Free energy of a spin-1/2 Heisenberg cluster of seven sites

Quantum spins a, b, c, d, e, f, g of size 1/2 have H = ΣJ S·S′ = a·c + a·d + a·e + a·f + b·c + b·d + c·d + d·e + d·g + e·f. With ħ and Boltzmann's constant 1, bound F = −T ln Z at T = 1/2.

Bounds are rounded outwards (lower ones down, upper ones up), and the gaps between them come from the printed numbers.

There are 2⁷ = 128 states. With X = S(S + 1) = 3/4, the means mₙ of Hⁿ over them are m₁ = 0, m₂ = ΣJ²XX′/3 = (10×(3/4)²)/3 = 15/8 and, with four triangles, acd, ade, aef and bcd, m₃ = (2/3)ΣΠ(JX) − ΣJ³XX′/6 = (2/3)(4×27/64) − (45/8)/6 = 3/16. Exact integer traces give the next ones as 249/32, 15/16, 10497/256, 63/256.

Adding angular momenta, c·(a + b + d) ≥ −5/4, d·(a + b + e + g) ≥ −3/2 and (a·e + a·f + e·f) ≥ −3/4, so H ≥ −7/2. Parallel spins give the ceiling 5/2.

Z/128 is the mean over the spectrum of φ(x) = exp(−2x), whose derivatives alternate in sign. A Gauss, Radau or Lobatto rule replaces the spectrum by a few weighted nodes with the same first K moments. It fixes none, one or both of those two ends as nodes, and the others are the roots of an orthogonal polynomial. By Hermite's remainder it overestimates Z if it has a node at −7/2, and otherwise underestimates it.
K = 2: Radau gives (15/113) φ(−7/2) + (98/113) φ(15/28) ≈ 145.6 + 0.3, so F ≥ −4.918.
   Radau gives (10/13) φ(−3/4) + (3/13) φ(5/2) ≈ 3.447 + 0.002, so F ≤ −3.045.
K = 3: Lobatto gives (15/256) φ(−7/2) + 0.7673 φ(−3/10) + (39/224) φ(5/2) ≈ 64.26 + 1.40 + 0.001, so F ≥ −4.519.
   Gauss, from the roots of 40x² − 4x − 75, gives 0.5182 φ((1 − √751)/20) + 0.4818 φ((1 + √751)/20) ≈ 7.265 + 0.028, so F ≤ −3.419.
K = 4: Radau, from the roots of 286x² − 240x − 423, gives 0.02889 φ(−7/2) + 0.6046 φ(−0.8669) + 0.3665 φ(1.706) ≈ 31.68 + 3.42 + 0.01, so F ≥ −4.206.
   Radau, from the roots of 110x² + 140x − 93, gives 0.32366 φ(−1.7546) + 0.5564 φ(0.4819) + (453/3778) φ(5/2) ≈ 10.82 + 0.21 + 0.0008, so F ≤ −3.626.
K = 5: Lobatto, from the roots of 18348x² + 10670x − 19317, gives 0.014146 φ(−7/2) + 0.41950 φ(−1.357) + 0.46222 φ(0.7757) + 0.10413 φ(5/2) ≈ 15.51 + 6.33 + 0.10 + 0.0007, so F ≥ −3.971.
   Gauss, from the roots of 3624x³ + 164x² − 15056x − 987, gives 0.2176 φ(−2.028) + 0.5493 φ(−0.06558) + 0.2331 φ(2.048) ≈ 12.56 + 0.63 + 0.004, so F ≤ −3.715.
K = 6: Radau, from the roots of x³ − 0.73507x² − 3.4997x + 0.88176, gives 0.007974 φ(−7/2) + 0.303760 φ(−1.67256) + 0.4965 φ(0.2436) + 0.1918 φ(2.164) ≈ 8.745 + 8.616 + 0.305 + 0.003, so F ≥ −3.862.
   Radau, from the roots of x³ + 1.64915x² − 2.11321x − 1.62837, gives 0.13945 φ(−2.2648) + 0.4641 φ(−0.5943) + 0.3096 φ(1.210) + 0.08681 φ(5/2) ≈ 12.93 + 1.52 + 0.03 + 0.0006, so F ≤ −3.762.

Twenty traces took <0.01 s. Gaps are relative to −T ln 128 − F, which is 1.37 at the last row's midpoint, and some odd K are skipped.
K | F ≥ | F ≤ | gap
6 | −3.862 | −3.762 | 7.3%
7 | −3.813 | −3.780 | 2.4%
8 | −3.799 | −3.788 | 0.80%
9 | −3.7929 | −3.7902 | 0.20%
10 | −3.79166 | −3.79096 | 0.051%
12 | −3.791124 | −3.791096 | 0.0020%
14 | −3.79110214 | −3.79110146 | 5.0×10⁻⁵%
For the lower bound at K = 6, the bond-by-bond floor −15/2 gives −5.056, and the floor −2.92 from a certified diagonalization gives −3.817.

The susceptibility has χT = tr M²e^(−H/T)/Z, with M = ΣSᶻ. The same rules bound that trace, on the spectrum weighted by M², and it is divided by the opposite bound on Z. The mean of M² over all states is ΣX/3 = 7/4, that of M²H is (2/9)ΣJXX′ = 5/4, and higher powers of H give 133/32, 205/32, 2507/128, 4605/128. With K = 12:
T | F ≥ | F ≤ | χT ≥ | χT ≤
2 | −10.153 | −10.152 | 1.242 | 1.243
1 | −5.679 | −5.678 | 0.938 | 0.939
1/2 | −3.792 | −3.791 | 0.627 | 0.628
1/4 | −3.166 | −3.159 | 0.35 | 0.38
1/8 | −3.14 | −2.99 | 0.07 | 1.26